Two electrons on a sphere around a magnetic monopole, between two solvable couplings

Two electrons on a sphere that is pierced evenly by five flux quanta have H = ½(π₁² + π₂²) + V, with V = 45/r along the chord r, for unit radius. For a radius of 45 bohr the energy is E/2025 hartree. The π are kinetic momenta, every Landau level is kept, and there is no Zeeman term. E is the lowest level with total angular momentum 0, whose states are spatially antisymmetric.

Bounds are rounded outwards (lower ones down, upper ones up), and λ's fraction of the way between the solvable couplings is rounded down. Relative errors come from the printed numbers.

Write the state as f(r) times the free state in the lowest Landau level. On f, H = 5/2 + K + V, and means ⟨…⟩ have the weight r¹¹ on [0, 2]. Here Krᵏ = ¼k(k + 12) rᵏ − k(k + 10) rᵏ⁻². With V = λ/r and ε = E − 5/2, f = Σcₖrᵏ needs k(k + 10)cₖ = λcₖ₋₁ + [¼(k − 2)(k + 10) − ε]cₖ₋₂, with c₀ = 1.

To end at degree 5 the series needs ε = 85/4, and then c₁ = (1/11)λ, c₂ = −85/96 + (1/264)λ², c₃ = −(2663/41184)λ + (1/10296)λ³, c₄ = 1615/7168 − (349/164736)λ² + (1/576576)λ⁴, c₅ = (321745/27675648)λ − (509/12355200)λ³ + (1/43243200)λ⁵ and c₆ = −1615/131072 + (57233/241532928)λ² − (113/215654400)λ⁴ + (1/4151347200)λ⁶. The largest zero of c₆, λ ≈ 39.61208, gives the nodeless ground state f ≈ 1 + 3.601r + 5.058r² + 3.476r³ + 1.171r⁴ + 0.1552r⁵.

To end at degree 6 the series needs ε = 27, and then c₁ = (1/11)λ, c₂ = −9/8 + (1/264)λ², c₃ = −(289/3432)λ + (1/10296)λ³, c₄ = 45/112 − (183/64064)λ² + (1/576576)λ⁴, c₅ = (18451/800800)λ − (281/4804800)λ³ + (1/43243200)λ⁵, c₆ = −165/3584 + (12461/21964800)λ² − (43/53222400)λ⁴ + (1/4151347200)λ⁶ and c₇ = −(134551/89689600)λ + (10687/1407436800)λ³ − (31/3920716800)λ⁵ + (1/494010316800)λ⁷. The largest zero of c₇, λ ≈ 50.47700, gives likewise f ≈ 1 + 4.589r + 8.526r² + 8.241r³ + 4.383r⁴ + 1.219r⁵ + 0.1389r⁶.

ε(λ) is concave, being a minimum of linear functions, and λ = 45 lies at least 0.49590 of the way from 39.61208 to 50.47700, so ε ≥ 85/4 + 0.49590 × 23/4 ≥ 24.1014. The two exact states, used as trial states, give the tangents 85/4 + 5.38792 × 0.530324 ≤ 24.1074 and 27 − 5.477 × 0.528203 ≤ 24.1071, whose slopes are their means of 1/r.

At λ = 45 itself, take ε = 24.06, the best from a scan, and stop at degree 6, working with exact coefficients and rounding only for display:
f ≈ 1 + (45/11)r + 6.6680r² + 5.5109r³ + 2.3971r⁴ + 0.49698r⁵ + 0.031705r⁶
(K + V − 24.06)f ≈ 0.03021r⁵ + 0.09321r⁶.
Both are positive, so Barta gives ε ≥ 24.06.
With 24.41 and degree 5:
f ≈ 1 + (45/11)r + 6.6534r² + 5.4574r³ + 2.3169r⁴ + 0.43256r⁵
(K + V − 24.41)f ≈ −0.02009r⁴ − 1.367r⁵.
Their signs differ everywhere, so the mean energy is lower and ε ≤ 24.41.

⟨Krᵏ⟩ = 0 and ⟨r⟩ = 24/13 give ⟨r²⟩ = 24/7, ⟨r³⟩ = 32/5, ⟨r⁴⟩ = 12, ⟨r⁵⟩ = 384/17, ⟨r⁶⟩ = 128/3, ⟨r⁷⟩ = 1536/19 and ⟨r⁸⟩ = 768/5, and so on. So Barta's unrounded f has ⟨f²⟩ ≈ 12172, mean 24.06 + 0.044308851 and variance 3.493×10⁻⁵. The series ends at degree 7 with one change of sign at λ ≈ 43.66, where the second level is therefore at least 133/4, and it rises with λ, so Temple subtracts 3.493×10⁻⁵/(133/4 − 24.104308851).

Against the estimate ε ≈ 24.10430534 from 14 powers:
method | ε | relative error
chord | ≥ 24.1014 | 0.012%
series of degree 6 | ≥ 24.06 | 0.18%
Temple | ≥ 24.10430503 | 1.3×10⁻⁶%
better tangent | ≤ 24.1071 | 0.012%
series of degree 5 | ≤ 24.41 | 1.3%
mean of Barta's f | ≤ 24.1043089 | 1.5×10⁻⁵%
Hence 26.60430503 ≤ E ≤ 26.6043089.